Anticommuting sets for the transverse-field Ising model on an infinite decorated chain of three sites per cell

Each site has a spin ½ with Pauli matrices X, Y, Z, and a string is a product of these. H is the sum of h over all shifts of the site numbers by multiples of 3. Enclose the ground-state energy per cell, e₀, for
  (a) h = 4Z₁Z₂ + 3Z₁Z₄ + Z₁Z₅ + Z₂Z₃ + Z₃Z₆ − X₁ − 5X₂ − 2X₃
  (b) h = Z₁Z₂ + Z₁Z₄ + 4Z₁Z₅ + Z₂Z₃ + Z₃Z₆ − X₁ − X₂ − 5X₃
  (c) h = −4Z₁Z₂ − 2Z₁Z₄ − 4Z₁Z₅ − 4Z₂Z₃ − Z₃Z₆ − 2X₁ − 4X₂ − 2X₃

Bounds are rounded outwards (lower ones down, upper ones up). Percentages come from the rounded numbers as printed.

(a) Giving each term its own lowest eigenvalue, e₀ ≥ −18. After averaging the state over shifts, a string and its shifts have the same mean. These terms anticommute:
  Z₁Z₂ with X₁, X₂
  Z₁Z₄ with X₁, X₄
  Z₁Z₅ with X₁, X₅
  Z₂Z₃ with X₂, X₃
  Z₃Z₆ with X₃, X₆
A sum Σ aP of mutually anticommuting strings squares to Σ a², so it is at least −√(Σ a²). Splitting the terms into such groups,
  −X₁ + 3Z₁Z₄ ≥ −√(1 + 9) = −√10
  −5X₂ + 4Z₁Z₂ ≥ −√(25 + 16) = −√41
  −2X₃ + Z₂Z₃ ≥ −√(4 + 1) = −√5
  Z₁Z₅ + Z₃Z₆ ≥ −2 (term by term)
and e₀ ≥ −2 − √5 − √10 − √41 ≥ −13.8015.

Putting a = ⟨P⟩ gives Σ⟨P⟩² ≤ 1 on any such set. These inequalities can be added with weights, even where the sets overlap. The weighted sets
  4 × {Z₁Z₂, X₂}
  1 × {Z₂Z₃, X₃}
  2 × {Z₁Z₄, X₁}
  1 × {Z₁Z₅, X₅}
  1 × {Z₃Z₆, X₃}
add up to 4⟨Z₁Z₂⟩² + 2⟨Z₁Z₄⟩² + ⟨Z₁Z₅⟩² + ⟨Z₂Z₃⟩² + ⟨Z₃Z₆⟩² + 2⟨X₁⟩² + 5⟨X₂⟩² + 2⟨X₃⟩² ≤ 9. By Cauchy–Schwarz, with each squared coupling divided by its coefficient in that sum,
  ⟨h⟩² ≤ 9·(16/4 + 9/2 + 1 + 1 + 1 + 1/2 + 25/5 + 4/2) = 171,
so e₀ ≥ −3√19 ≥ −13.0767.

For an upper bound, start from the uniform mixture with X₂ = X₃ = 1, Z₁Z₄ = −1, repeated every three sites. With c = cos θ and s = sin θ, U = exp(iθG/2) has U†PU = cP + i·sPG if P anticommutes with G. Apply U, with all its repeats, for
  G = Z₁Y₂, c₁ = 15/17, s₁ = −8/17
Only products of the fixed strings have nonzero means in the starting state, so ⟨Z₁Z₂⟩ = s₁ = −8/17, ⟨Z₁Z₄⟩ = −1, ⟨Z₁Z₅⟩ = −s₁ = 8/17, ⟨Z₂Z₃⟩ = ⟨Z₃Z₆⟩ = ⟨X₁⟩ = 0, ⟨X₂⟩ = c₁ = 15/17, ⟨X₃⟩ = 1. This gives ⟨h⟩ = 4·(−8/17) + 3·(−1) + 8/17 − 5·(15/17) − 2 = −184/17 ≤ −10.8235.

Hence −13.0767 ≤ e₀ ≤ −10.8235, a gap of 21% of the trial energy's depth below the spectrum's mean (at 0). A ring of 12 sites gives −11.276 (uncertified).

(b) Term by term, e₀ ≥ −15. Grouping the terms,
  −X₁ + Z₁Z₂ ≥ −√(1 + 1) = −√2
  −5X₃ + Z₂Z₃ ≥ −√(25 + 1) = −√26
  −X₅ + 4Z₁Z₅ ≥ −√(1 + 16) = −√17
  Z₁Z₄ + Z₃Z₆ ≥ −2 (term by term)
and e₀ ≥ −2 − √2 − √17 − √26 ≥ −12.6364.

The weighted sets
  2 × {Z₁Z₂, X₁}
  5 × {Z₂Z₃, X₃}
  2 × {Z₁Z₄, X₁}
  2 × {Z₁Z₅, X₁}
  6 × {Z₁Z₅, X₅}
  5 × {Z₃Z₆, X₃}
add up to 2⟨Z₁Z₂⟩² + 2⟨Z₁Z₄⟩² + 8⟨Z₁Z₅⟩² + 5⟨Z₂Z₃⟩² + 5⟨Z₃Z₆⟩² + 6⟨X₁⟩² + 6⟨X₂⟩² + 10⟨X₃⟩² ≤ 22. By Cauchy–Schwarz,
  ⟨h⟩² ≤ 22·(1/2 + 1/2 + 16/8 + 1/5 + 1/5 + 1/6 + 1/6 + 25/10) = 2057/15,
so e₀ ≥ −11.7104.

For an upper bound, take the state (unnormalized, with Z = 1 on ↑), repeated every three sites:
  |↑↑↑⟩ + |↑↑↓⟩ + 6|↑↓↑⟩ + 5|↑↓↓⟩ + 3|↓↑↑⟩ + 4|↓↑↓⟩ + |↓↓↑⟩ + |↓↓↓⟩ on sites 1, 5 and 6, with ⟨X₁⟩ = ⟨Z₁⟩ = ⟨X₅⟩ = 2/5, ⟨Z₅⟩ = −2/5, ⟨X₆⟩ = 44/45, ⟨Z₆⟩ = 2/45, ⟨Z₁Z₅⟩ = −41/45, ⟨Z₅Z₆⟩ = −1/5
A term's mean is the product of its parts' means in the blocks. This gives ⟨h⟩ = (2/5)·(−2/5) + (2/5)·(2/5) + 4·(−41/45) − 1/5 + (2/45)·(2/45) − 2/5 − 2/5 − 5·(44/45) ≤ −9.5313.

Hence −11.7104 ≤ e₀ ≤ −9.5313, a gap of 23% of the trial energy's depth below the spectrum's mean (at 0). A ring of 12 sites gives −9.642.

(c) Term by term, e₀ ≥ −23. Grouping the terms,
  −2X₁ − 4Z₁Z₂ ≥ −√(4 + 16) = −2√5
  −2X₃ − 4Z₂Z₃ ≥ −√(4 + 16) = −2√5
  −4X₅ − 4Z₁Z₅ ≥ −√(16 + 16) = −4√2
  −2Z₁Z₄ − Z₃Z₆ ≥ −3 (term by term)
and e₀ ≥ −3 − 4√2 − 4√5 ≥ −17.6012.

The weighted sets
  2 × {Z₁Z₂, X₁}
  2 × {Z₁Z₂, X₂}
  1 × {Z₂Z₃, X₂}
  3 × {Z₂Z₃, X₃}
  2 × {Z₁Z₄, X₁}
  4 × {Z₁Z₅, X₅}
  1 × {Z₃Z₆, X₃}
add up to 4⟨Z₁Z₂⟩² + 2⟨Z₁Z₄⟩² + 4⟨Z₁Z₅⟩² + 4⟨Z₂Z₃⟩² + ⟨Z₃Z₆⟩² + 4⟨X₁⟩² + 7⟨X₂⟩² + 4⟨X₃⟩² ≤ 15. By Cauchy–Schwarz,
  ⟨h⟩² ≤ 15·(16/4 + 4/2 + 16/4 + 16/4 + 1 + 4/4 + 16/7 + 4/4) = 2025/7,
so e₀ ≥ −45√7/7 ≥ −17.0085.

For an upper bound, take these blocks side by side, repeated every three sites:
  7|↑⟩ + |↓⟩ on site 1, with ⟨X₁⟩ = 7/25, ⟨Z₁⟩ = 24/25
  6|↑⟩ + |↓⟩ on site 2, with ⟨X₂⟩ = 12/37, ⟨Z₂⟩ = 35/37
  5|↑⟩ + |↓⟩ on site 3, with ⟨X₃⟩ = 5/13, ⟨Z₃⟩ = 12/13
This gives ⟨h⟩ = −4·(24/25)·(35/37) − 2·(24/25)·(24/25) − 4·(24/25)·(35/37) − 4·(35/37)·(12/13) − (12/13)·(12/13) − 2·(7/25) − 4·(12/37) − 2·(5/13) ≤ −16.0793.

Hence −17.0085 ≤ e₀ ≤ −16.0793, a gap of 5.8% of the trial energy's depth below the spectrum's mean (at 0). A ring of 12 sites gives −16.173.